Order of two Bloch levels at X in a rectangular lattice with plane group pm

A particle in the infinite continuum has H = −∇² + V, with

V = −0.4 C₁ + 0.3 C₂ + 0.2 C₃ − 0.4 C₄
C₁ = cos x
C₂ = cos y
C₃ = sin y
C₄ = cos x sin y

The coordinates are the phases bᵢ·r of the cell's reciprocal basis, so ∇² = ∂x² + 2∂y², with energies in units of ħ²b₁²/2m. Reciprocal vectors G = (h, j) have integer entries, and |G|² = h² + 2j².

At Bloch vector k = (1/2, 0), sector A is odd under (x, y) → (−x, y). Sector B is even under (−x, y). Bound their lowest levels, E_A and E_B, and Δ = E_B − E_A.

Bounds are rounded outwards (lower ones down, upper ones up). Percentages and bounds on Δ come from the printed numbers.

Term by term V ≥ −(0.4×1 + 0.3×1 + 0.2×1 + 0.4×1) = −1.3, and subdividing the cell proves V ≥ v = −0.761.

Sector A has symmetrized waves of kinetic energy 0.25, 2.25, 2.25, …, of which eight are needed.

function | kinetic energy t | mean square
f₁ = sin(x/2) | 0.25 | 1/2
f₂ = sin(3x/2) | 2.25 | 1/2
f₃ = sin(x/2) sin y | 2.25 | 1/4
f₄ = sin(x/2) cos y | 2.25 | 1/4
f₅ = sin(3x/2) sin y | 4.25 | 1/4
f₆ = sin(x/2) sin 2y | 8.25 | 1/4
f₇ = sin(x/2) cos 2y | 8.25 | 1/4
f₈ = sin(3x/2) cos 2y | 10.25 | 1/4

C₁f₁ = −(1/2) f₁ + (1/2) f₂
C₂f₁ = f₄
C₃f₁ = f₃
C₄f₁ = −(1/2) f₃ + (1/2) f₅
Vf₁ = 0.2 f₁ − 0.2 f₂ + 0.4 f₃ + 0.3 f₄ − 0.2 f₅
C₁f₃ = −(1/2) f₃ + (1/2) f₅
C₂f₃ = (1/2) f₆
C₃f₃ = (1/2) f₁ − (1/2) f₇
C₄f₃ = −(1/4) f₁ + (1/4) f₂ + (1/4) f₇ − (1/4) f₈
Vf₃ = 0.2 f₁ − 0.1 f₂ + 0.2 f₃ − 0.2 f₅ + 0.15 f₆ − 0.2 f₇ + 0.1 f₈

So f₁ has energy θ = 0.25 + 0.2 = 0.45, and squared couplings (after normalization) w₂ = 0.2² = 0.04, w₃ = 0.4²/2 = 0.08, w₄ = 0.3²/2 = 0.045 and w₅ = 0.2²/2 = 0.02. Orthogonal to f₁ and f₃, H ≥ t + v ≥ 2.25 − 0.761 = 1.489. So E = 0.339 is a lower bound if the Schur complement of H − E on f₁ and f₃ is nonnegative. Each other function lowers that by at most the product of its couplings over t + v − E, which leaves 1/2 × [[a, b], [b, c]], with
a = 0.111 − 0.085/1.15 − 0.02/3.15 ≥ 0.0307
c = 1.0555 − 0.01/1.15 − 0.02/3.15 − 0.03125/7.15 − 0.005/9.15 ≥ 1.0355
|b| = |0.2 − 0.02/1.15 − 0.02/3.15| ≤ 0.1763
As a > 0 and ac ≥ b², E_A ≥ 0.339. From above, f₁ + u f₃ has energy (0.45 + 0.4 u + 1.225 u²)/(1 + 0.5 u²), and u = −0.2 gives E_A ≤ 0.411.

Sector B starts at t = 0.25, 2.25, 2.25, …, of which nine are needed.

function | t | mean square
g₁ = cos(x/2) | 0.25 | 1/2
g₂ = cos(3x/2) | 2.25 | 1/2
g₃ = cos(x/2) cos y | 2.25 | 1/4
g₄ = cos(x/2) sin y | 2.25 | 1/4
g₅ = cos(3x/2) cos y | 4.25 | 1/4
g₆ = cos(3x/2) sin y | 4.25 | 1/4
g₇ = cos(x/2) cos 2y | 8.25 | 1/4
g₈ = cos(x/2) sin 2y | 8.25 | 1/4
g₉ = cos(3x/2) sin 2y | 10.25 | 1/4

C₁g₁ = (1/2) g₁ + (1/2) g₂
C₂g₁ = g₃
C₃g₁ = g₄
C₄g₁ = (1/2) g₄ + (1/2) g₆
Vg₁ = −0.2 g₁ − 0.2 g₂ + 0.3 g₃ − 0.2 g₆
C₁g₃ = (1/2) g₃ + (1/2) g₅
C₂g₃ = (1/2) g₁ + (1/2) g₇
C₃g₃ = (1/2) g₈
C₄g₃ = (1/4) g₈ + (1/4) g₉
Vg₃ = 0.15 g₁ − 0.2 g₃ − 0.2 g₅ + 0.15 g₇ − 0.1 g₉

Here θ = 0.25 − 0.2 = 0.05, and w₂ = 0.2² = 0.04, w₃ = 0.3²/2 = 0.045 and w₆ = 0.2²/2 = 0.02. Keeping g₁ and g₃, with E = −0.0046 below 2.25 − 0.761:
a = 0.0546 − 0.04/1.4936 − 0.02/3.4936 ≥ 0.02209
c = 1.0273 − 0.02/3.4936 − 0.01125/7.4936 − 0.005/9.4936 ≥ 1.01954
b = 0.15
As a > 0 and ac ≥ b², E_B ≥ −0.0046. From above, g₁ + u g₃ has energy (0.05 + 0.3 u + 1.025 u²)/(1 + 0.5 u²), and u = −0.15 gives E_B ≤ 0.0278.

So far −0.4156 ≤ Δ ≤ −0.3112, which already puts B lower. Now let P project on a sector's n functions of least kinetic energy, listed above or not. Ritz's upper bound ignores the rest. Schur's lower bound keeps the couplings to them, but lowers V to −0.761 among them. Aronszajn's lowers W = V + 0.761 ≥ 0 to WP(PWP)⁻¹PW, and also bounds the second level, which Temple's inequality needs.

sector | n | Ritz (upper) | Schur | Aronszajn | Temple | (upper − best lower)/splitting | time
A | 1 | 0.45 | 0.30 | 0.32 | 0.27 | 36% | 4 ms
A | 4 | 0.3724 | 0.3682 | 0.3683 | 0.3643 | 1.1% | 3 ms
A | 11 | 0.369010 | 0.368963 | 0.368963 | 0.368773 | 0.013% | 4 ms
A | 25 | 0.36896698 | 0.36896697 | 0.36896697 | 0.36896694 | 2.8×10⁻⁶% | 4 ms
B | 1 | 0.050 | −0.013 | −0.007 | −0.023 | 16% | 3 ms
B | 4 | 0.0101 | 0.0046 | 0.0048 | 0.0002 | 1.5% | 3 ms
B | 11 | 0.005574 | 0.005549 | 0.005550 | 0.005458 | 0.0066% | 4 ms
B | 25 | 0.00555145 | 0.00555143 | 0.00555143 | 0.00555142 | 5.5×10⁻⁶% | 5 ms

Hence −0.36341555 ≤ Δ ≤ −0.36341552, and B is lower. Among all the levels at this k (uncertified), E_A is band 2 and E_B is band 1.

First-order perturbation theory gives Δ = −0.4. Second order gives 0.45 − 0.165/2 − 0.02/4 ≈ 0.3625 for A, which is provably too low, by about 1.8% of |Δ|. For B it gives 0.05 − 0.085/2 − 0.02/4 ≈ 0.0025, which is provably too low, by about 0.84% of |Δ|.

Against E_B ≈ 0.00555144, at n = 11 the Ritz value, 0.00557311, is 0.00002167 too high and the Schur bound, 0.00554975, is 0.00000169 too low. The omitted part of the state has mean kinetic energy 10.4 and mean potential −0.02 (uncertified), where the bound assumes −0.761. Giving every omitted function the least of their kinetic energies, 10.25, makes the Schur bound 0.00554940, which multiplies its error by 1.2. Using the floor −1.3 instead makes the Schur bound 0.00554835, which multiplies its error by 1.8.